Closed-form bounds for a C₂₄H₁₈ hydrocarbon with four hexagons in the Hubbard model

The molecule is C₂₄H₁₈, with the SMILES C(=Cc1cccc2ccccc12)c1ccc(-c2ccccc2)cc1. Its 24 carbons, numbered in that order, have one π orbital each, and the 27 bonds are 1–2–…–12, 13–14–…–22, 23–24, 1–13, 3–12, 7–12, 13–24, 16–23 and 17–22. The Hamiltonian is H = −t Σ hᵢⱼ + U Σ nᵢ↑nᵢ↓, where hᵢⱼ = Σσ (c†ᵢσ cⱼσ + h.c.) hops along a bond. Here t = 1 and U = 2, so energies are in units of t.

We bracket E₀, the lowest energy of this finite lattice model with 24 π electrons, from the bond graph and its spectrum. Working figures are rounded, while bounds come from interval arithmetic.

Bounds are rounded outwards (lower ones down, upper ones up), and working figures to the nearest. Gaps and percentages come from the printed bounds, and a percentage after “at least” is rounded down.

The graph is bipartite, with the 12 atoms 1, 3, 5, 7, 9, 11, 14, 16, 18, 20, 22 and 24 on one sublattice and 12 on the other, so by Lieb's theorem the ground state has spin 0. Its adjacency matrix A has no zero eigenvalues, and the eigenvalues are ±x, where y = x² solves y¹² − 27y¹¹ + 315y¹⁰ − … + 144 = 0. So x = 2.379, 2.300, 2.010, 1.732, 1.539, 1.385, 1 (four times), 0.753 and 0.393. Dropping the repulsion gives E₀ ≥ −2Σx ≥ −32.982.

At half filling the repulsion equals Σ(nᵢ − 1)². Give each atom all of its repulsion and half of each hop. Its d neighbours act as one orbital with hopping √d/2, so that star's lowest energy is 0.5 − √(0.25 + d). With 18 of degree 2 and six of degree 3, E₀ ≥ −18×1.0000 − 6×1.3028 = −25.8168.

Langer and Mattis's bound splits H − 12 by spin, into two copies of Tσ + 0.5Σsᵢ(nᵢσ − ½), where Tσ is one spin's hopping and sᵢ = 2nᵢ,−σ − 1 = ±1 is conserved. With s the diagonal matrix of those signs, each is at least −½tr√(A² + 0.25 − 0.5(As + sA)). Changing sign on one sublattice reverses only the last term, so by concavity it can be dropped:
E₀ ≥ 12 − tr√(A² + 0.25) ≈ 12 − 2(2.431 + 2.354 + 2.071 + 1.803 + 1.618 + 1.472 + 4×1.118 + 0.904 + 0.636) = −23.522, and the certified bound is E₀ ≥ −23.523.

From above, the free determinant has double occupancy 1/4 on each atom, so E₀ ≤ 12 − 2Σx ≤ −20.981.

The free determinant Φ can also be mixed with Σ(nᵢ↑ − ½)(nᵢ↓ − ½)Φ. Φ's bond orders pᵢⱼ = (sign A)ᵢⱼ are 0.801 (1–2), 0.444 (1–13), 0.457 (2–3), 0.643 (3–4), 0.496 (3–12), 0.626 (4–5), 0.708 (5–6), 0.549 (6–7), 0.556 (7–8), 0.525 (7–12), 0.722 (8–9), 0.608 (9–10), 0.715 (10–11), 0.574 (11–12), 0.591 (13–14), 0.696 (14–15), 0.606 (15–16), 0.379 (16–17), 0.615 (17–18), 0.678 (18–19) and 0.659 (19–20) up to symmetry. Before rounding, they have Σp⁴ = 4.368 over all pairs and Σp³ = 6.568 over bonds. By Wick's theorem the new state has norm² v = (24 + 2×4.368)/16 = 2.046, and lies (32.982 + 2×6.568)/(4v) = 5.635 above Φ. This two-state mixture has about −20.982 + 2.8175 − √(2.8175² + 4v), and gives E₀ ≤ −22.179.

With the two-state mixture, −23.523 ≤ E₀ ≤ −22.179, a gap of 6.1% of that state's binding energy from separate atoms. A matrix-product state of bond dimension 200 reaches −22.563, so at least 28% of that gap is on the upper side. The ground state is also a trial state at any other U′, with energy E₀ + (U′ − 2)D, where D = Σ⟨nᵢ↑nᵢ↓⟩. Langer and Mattis's bound is −30.156 at U′ = 0.5 and −18.932 at U′ = 3.5, so (−18.932 + 22.563)/1.5 ≤ D ≤ (−22.563 + 30.156)/1.5. The mean double occupancy D/24 therefore lies between 0.100 and 0.211.